Ground-state conditions on ⟨Z⟩ for the spin-1/2 XY model in a field on the ruby lattice, J = (1, 1), h = 1

Spins 1/2 with Pauli matrices X, Y, Z sit on the infinite ruby lattice (3.4.6.4). Its 2D cell has six sites (A1 to A6), and A4(0,1) is A4 shifted by (0,1) cells. Each cell's twelve bonds form two symmetry classes:
class 1, J₁ = 1: A1–A3, A1–A6, A2–A4, A2–A5, A3–A6, A4–A5 (making triangles)
class 2, J₂ = 1: A1–A2, A1–A4(0,1), A2–A3(−1,0), A3–A5(0,1), A4–A6(−1,0), A5–A6 (making hexagons)
H = Σ J (XᵢXⱼ + YᵢYⱼ) − h Σ Zᵢ counts each bond once, with h = 1. Bound m, the mean of ⟨Z⟩ over the sites, from both sides, for every periodic state that has the least energy per site, e.

Bounds and ranges are rounded outwards (lower ends down, upper ends up), and a tiny safety margin can shift even round values. Widths and percentages come from the printed numbers.

Let t₁, t₂ be the means of ⟨XX + YY⟩ over each class and m that of ⟨Z⟩ over the sites. Then e = t₁ + t₂ − m. Averaged over spin rotations about z, a bond has ⟨XX⟩ = ⟨YY⟩ = t/2. A ground state is stationary, ⟨[H, O]⟩ = 0 for any local O. It is also stable, ⟨P†[H, P]⟩ ≥ 0, as no local operator P can lower its energy (Bratteli–Kishimoto–Robinson). Both conditions are linear in the state, so they survive averaging over symmetries.

Call A1 site 0 and its neighbours A3, A6, A2, A4(0,1) sites 1 to 4. Then
  [H, X₀]/2i = −Y₀ − Z₀Y₁ − Z₀Y₂ − Z₀Y₃ − Z₀Y₄
  [H, Y₀]/2i = X₀ + Z₀X₁ + Z₀X₂ + Z₀X₃ + Z₀X₄
For P = aX₀ + ibY₀, stability reads a²(m − t₁ − t₂) + 2ab(−1) + b²(m − t₁ − t₂) ≥ 0 for all real a and b. In particular a = ±b gives 2m − 2t₁ − 2t₂ − 2 ≥ 0 and 2m − 2t₁ − 2t₂ + 2 ≥ 0.

Any state bounds e from above. These repeat a unit along the given cell vectors, perhaps with commuting or disjoint gates on top, so that interval arithmetic can evaluate them on the infinite lattice.
optimized unit | repeated by | e ≤
18 unentangled spins | (1,1) (1,−2) | −1.6666
18 spins with 36 commuting gates exp(−iθSᶻSᶻ), one a bond, in local axes | (1,1) (1,−2) | −1.7793
one 15-site and one 3-site cluster | (1,1) (1,−2) | −1.7427
one 15-site and one 3-site cluster joined by three 4-site and one 3-site gate | (1,1) (1,−2) | −1.7975

The matrix ⟨P†Q⟩ over any list of operators is positive semidefinite in every state. A ground state averaged over symmetries keeps its energy, so entries can be equated under translations and 12 point operations, and many vanish or coincide by spin symmetries and time reversal. Optimizing over the remaining entries, or moments, is a semidefinite program, whose dual certificate is verified in interval arithmetic. The list is centred on A1, with 1 included, and reach is the sum of an operator's sites' distances from the centre, in bonds. This positivity uses X, Y, Z to reach 3 (75); H's own bond strings to reach 4 (36); other Pauli strings on bonds to reach 3 (105); products of spins two steps apart to reach 2 (117). Stability uses X, Y, Z to reach 3 (75); bond strings to reach 1 (36). The equations come from those short products O of two listed operators whose commutator needs no new moment. Each row minimizes and maximizes m, and also e where no trial energy is assumed.
row | constraints | moments | equations | m | width, of the possible 2 | e | seconds for m
1 | positivity, and e at most the unentangled state's | 1113 | 0 | −0.122 to 0.619 | 37% | ≥ −1.9305 | 4
2 | positivity, and e at most the best trial state's | 1113 | 0 | −0.028 to 0.504 | 27% | ≥ −1.9305 | 4
3 | positivity and stationarity, with no trial state | 1113 | 44 | −1.000 to 1.000 | 100% | −1.9286 to 2.3759 | 2
4 | row 3, and stability for P on one site | 1113 | 44 | −0.430 to 1.000 | 72% | −1.9286 to −0.9999 | 3
5 | row 3, and stability for sums of one-site operators | 1186 | 52 | −0.211 to 0.716 | 46% | −1.9286 to −0.9999 | 4
6 | row 5, with bond strings in those sums | 1482 | 94 | −0.065 to 0.667 | 37% | −1.9286 to −1.0113 | 7
7 | row 6 without stationarity | 1482 | 0 | −0.073 to 0.669 | 37% | −1.9305 to −1.0109 | 5
8 | row 6, and e at most the best trial state's | 1482 | 94 | 0.021 to 0.465 | 22% | ≥ −1.9286 | 6
9 | row 8 with longer lists | 3528 | 130 | 0.061 to 0.451 | 20% | ≥ −1.9013 | 58

Row 9 takes X, Y, Z to reach 4 (123); H's own bond strings to reach 5 (68); other Pauli strings on bonds to reach 4 (126); products of spins two steps apart to reach 3 (171); three-spin products to reach 2 (162) for positivity and bond strings to reach 2 (45) for stability. The trial energy alone (row 2) leaves a window of 0.532, stability and stationarity alone (row 6) leave 0.732, and together (row 8) they leave 0.444. With no wavefunction at all, the conditions prove e ≤ −1.0113, which is weaker than even the unentangled state.

The rows' certificates aren't printed. Row 9 gives the best lower bound on e, and a trial state the best upper one. So −1.9013 ≤ e ≤ −1.7975, which is 0.1309 to 0.2347 below the unentangled state's −1.6666. Diagonalizing 12 sites with periods (1,0) (1,−2) gives an uncertified −1.7771, which the upper bound rules out for the infinite lattice.
The result is 0.061 ≤ m ≤ 0.451, from row 9. The unentangled state has 0.333, and the best trial state has 0.274. Row 8 also bounds other symmetry-averaged means:
mean | proved range
t₁ | −0.615 to −0.327
t₂ | −1.294 to −0.886
XX on A1–A5 (2 steps apart) | 0.091 to 0.364
XX on A1–A4 (2 steps apart) | −0.007 to 0.292
XX on A1–A5(1,0) (3 steps apart) | −0.670 to 0.364
XX on A1–A5(−1,1) (3 steps apart) | −0.616 to 0.015

At other fields, row 6 needs no trial state to give:
h | m | e | width of e's range, relative to its lower end
0.25 | −0.293 to 0.459 | −1.8285 to −0.6027 | 67%
0.5 | −0.213 to 0.531 | −1.8465 to −0.6917 | 63%
0.75 | −0.138 to 0.599 | −1.8795 to −0.8286 | 56%
1.25 | 0.014 to 0.729 | −1.9948 to −1.2529 | 37%
1.5 | 0.107 to 0.776 | −2.0787 to −1.5011 | 28%
2 | 0.313 to 0.861 | −2.3003 to −1.9999 | 13%